Stark shift of thiourea at 20 kV/cm

Treat thiourea (SMILES NC(N)=S) as a rigid rotor with principal axes a, b and c, ignoring nuclear spin. Its calculated dipole (B3LYP/def2-SVPD) is 5.04 D along the a axis. With no angular momentum about the field, a state is a function of the field's direction n = (x, y, z) in the frame (a, b, c). In GHz, with its rounded rotational constants, a coupling of 0.5034 per D·kV/cm and L = −i n×∇ on the unit sphere,

H = 10.5 L_x² + 5.1 L_y² + 3.44 L_z² − 50.7x.

Bound its lowest eigenvalue E, and how well 20 kV/cm orients the dipole. All claims are about this model, not about experiment.

Bounds, including derived ones and any figure marked "at least", are rounded outwards (lower ones down, upper ones up). Gaps and percentages come from the printed bounds.

The field term alone gives E ≥ −50.7. To use the kinetic energy, take Barta's bound E ≥ min Hψ/ψ with ψ = exp(k·n). The linear part of this local energy is (8.54k_x − 50.7)x, when k_y = k_z = 0, and the rest is −10.5(n×k)_x² − 5.1(n×k)_y² − 3.44(n×k)_z². Cancelling the linear part, with k ≈ (5.94, 0, 0), proves E ≥ −180, worse than before. The better choice k = (2, 0, 0) has

Hψ/ψ ≈ −33.62x − 13.76y² − 20.4z².

Add 20.41(x² + y² + z² − 1), which is zero, and complete the squares:

20.41(x − 0.8236)² + 6.65y² + 0.01z² − 34.255.

Done in exact fractions, this gives E ≥ −34.26.

From above, k = (2.4, 0, 0) has |⟨n⟩| = coth 2|k| − 1/(2|k|) = 0.7918021, with |k| = 2.400000, and energy (0.7918021/2.400000)(4.27·2.4² − 50.7·2.4). Hence E ≤ −32.029.

For a convergent ladder, keep the spherical harmonics up to J, and within the rest replace the field term by its minimum, −50.7. That lowers H and leaves only shell J + 1 coupled; higher shells lie above 3.44(J + 2)(J + 3) − 50.7. At J = 0 the coupled levels solve E = −50.7²/[3(−42.16 − E)], the rest of shell 1 lies at −36.76 and −35.10, and the bound is the least of all these.

J | lower | Ritz (upper) | gap/|E| | time
0 | −58 | 0 | 181% | 8 ms
1 | −46 | −25 | 65% | 5 ms
2 | −34.0 | −31.1 | 9.0% | 5 ms
3 | −32.19 | −32.03 | 0.50% | 5 ms
4 | −32.1199 | −32.1150 | 0.015% | 6 ms
5 | −32.118296 | −32.118201 | 0.00030% | 9 ms
6 | −32.118273 | −32.118271 | 6.2×10⁻⁶% | 10 ms

So the exponentials miss E by 6.7% from below and 0.28% from above, and the ladder passes them at J = 2 and J = 3. Second-order perturbation theory, −(50.7²/8.54)/3 = −100.3, is too low by at least 68. Harmonic libration about the field, with quanta 18.68 and 22.74, gives half their sum less 50.7, or −29.99, too high by at least 2.1.

E is concave in the field, and its slope against the relative field is −50.7⟨cos⟩, for the angle between dipole and field. At 19.8 and 20.2 kV/cm it is at least −31.71567 and −32.52141, against at most −32.11827 midway. So (−31.71567 + 32.11827)/0.01 ≤ 50.7⟨cos⟩ ≤ (−32.11827 + 32.52141)/0.01, and for thiourea ⟨cos⟩ lies in [0.7940, 0.7952]. The next eigenvalue of this H, 8.54 above E without a field, lies in [−6.772805, −6.772779] by the last row's matrices, which is 25.3454 to 25.3455 above it.

Gaps and ratios use the printed bounds unless stated. Intermediate decimals and uncertified values are each rounded from full precision. The comparisons with E use the table's best bounds, which are tighter than the worked exponentials'.